Laser alignment of oxetane-2,4-dione at 30 GW/cm²

Treat oxetane-2,4-dione (SMILES O=C1CC(=O)O1) as a rigid rotor with polarizabilities 8.58, 5.99 and 4.42 Å³ along its principal axes of inertia a, b and c (B3LYP/def2-SVPD), in a linearly polarized, nonresonant laser. With no angular momentum about the polarization, a state is a function of the polarization's direction n = (x, y, z) in that frame. In GHz, with L = −i n×∇ on the unit sphere, rounded rotational constants, a coupling of 0.3163 per Å³·GW/cm² and an isotropic shift dropped,

H = 12.7 L_x² + 2.85 L_y² + 2.36 L_z² − 39.5x² − 14.9y².

Ignoring nuclear spin, bound the ground level E, the distance δ to the lowest level that is odd under n → −n, and the alignment ⟨x²⟩. All claims are about this model, not about experiment.

Bounds, including derived ones, are rounded outwards (lower ones down, upper ones up). Percentages come from the printed numbers.

Write X = x², Y = y² and Z = z², so that X + Y + Z = 1. Since ‖(iL_x − w·yz)ψ‖² ≥ 0, L_x² ≥ w(Z − Y) − w²YZ for any real w, and cyclically for the other axes. The choices w = (−0.274, 3, −2.726) give

12.7 L_x² ≥ −3.4798(Z − Y) − 0.9534652YZ,
2.85 L_y² ≥ 8.55(X − Z) − 25.65ZX,
2.36 L_z² ≥ −6.43336(Y − X) − 17.53733936XY,

so H ≥ U ≈ −24.517X − 17.854Y − 12.03Z − 0.953YZ − 25.65ZX − 17.537XY. A quadratic on a triangle is lowest at a corner, or at a stationary point of an edge or of the inside. The corners give −24.517, −17.854 and −12.030, and the stationary points −26.205 at (0.743, 0, 0.257), −26.202 at (0.69, 0.31, 0) and −26.208 at (0.722, 0.123, 0.156). Hence E ≥ −26.21, where the potential alone gives −39.5.

The table shows what each square is worth, with the other w's optimized again. If the w's add to zero, U is the local energy of the exponential of a quadratic form, as in Barta's method. Slack is the distance to the best upper bound below, −24.455987927, relative to the zero-point energy 15.0.

choice | bound | slack
all three free | −26.21 | 12%
sum zero: (−0.274, 3, −2.726) | −26.21 | 12%
without 12.7 L_x² | −26.34 | 13%
without 2.85 L_y² | −30.21 | 38%
without 2.36 L_z² | −29.18 | 31%

Here the third free parameter gains almost nothing over Barta's form.

From above, |x|² has ⟨x²⟩ = 5/7 and energy 5.21·4/3 − 39.5·5/7 − 14.9/7, so E ≤ −23.39, too high by 7.1% of the zero-point energy. To converge, keep the spherical harmonics of one parity up to degree J (Ritz's upper bound), and among the rest replace the potential by −39.5. That lowers H and leaves only degree J + 2 coupled, while higher degrees lie above 2.36(J + 4)(J + 5) − 39.5.

J (even, odd) | E | odd level | δ | time
0, 1 | [−32, −18] | [−25.6, −21.4] | [−8, 11] | 10 ms
2, 3 | [−24.62, −24.08] | [−23.827, −23.751] | [0.25, 0.87] | 10 ms
4, 5 | [−24.4568, −24.4515] | [−23.81127, −23.81086] | [0.6402, 0.6460] | 10 ms
6, 7 | [−24.455990, −24.455973] | [−23.81121642, −23.81121565] | [0.644756, 0.644775] | 20 ms
8, 9 | [−24.455987948, −24.455987927] | [−23.811216362, −23.811216359] | [0.644771, 0.644772] | 20 ms

This passes the three squares at J = 2. Without the laser δ would be 5.21, so it is now 0.12 of that. E is concave in the coefficient 39.5 of −x², with slope −⟨x²⟩. It is at least −24.1825 at 39.1 and −24.7306 at 39.9, and at most −24.4559 midway. So (−24.1825 + 24.4559)/0.4 ≤ ⟨x²⟩ ≤ (−24.4559 + 24.7306)/0.4, and the a axis of oxetane-2,4-dione has 0.6835 ≤ ⟨x²⟩ ≤ 0.6868. The last Ritz state has means (0.685, 0.164, 0.151) for (X, Y, Z), uncertified.

Gaps and ratios use the printed bounds unless stated. Intermediate decimals and uncertified values are each rounded from full precision.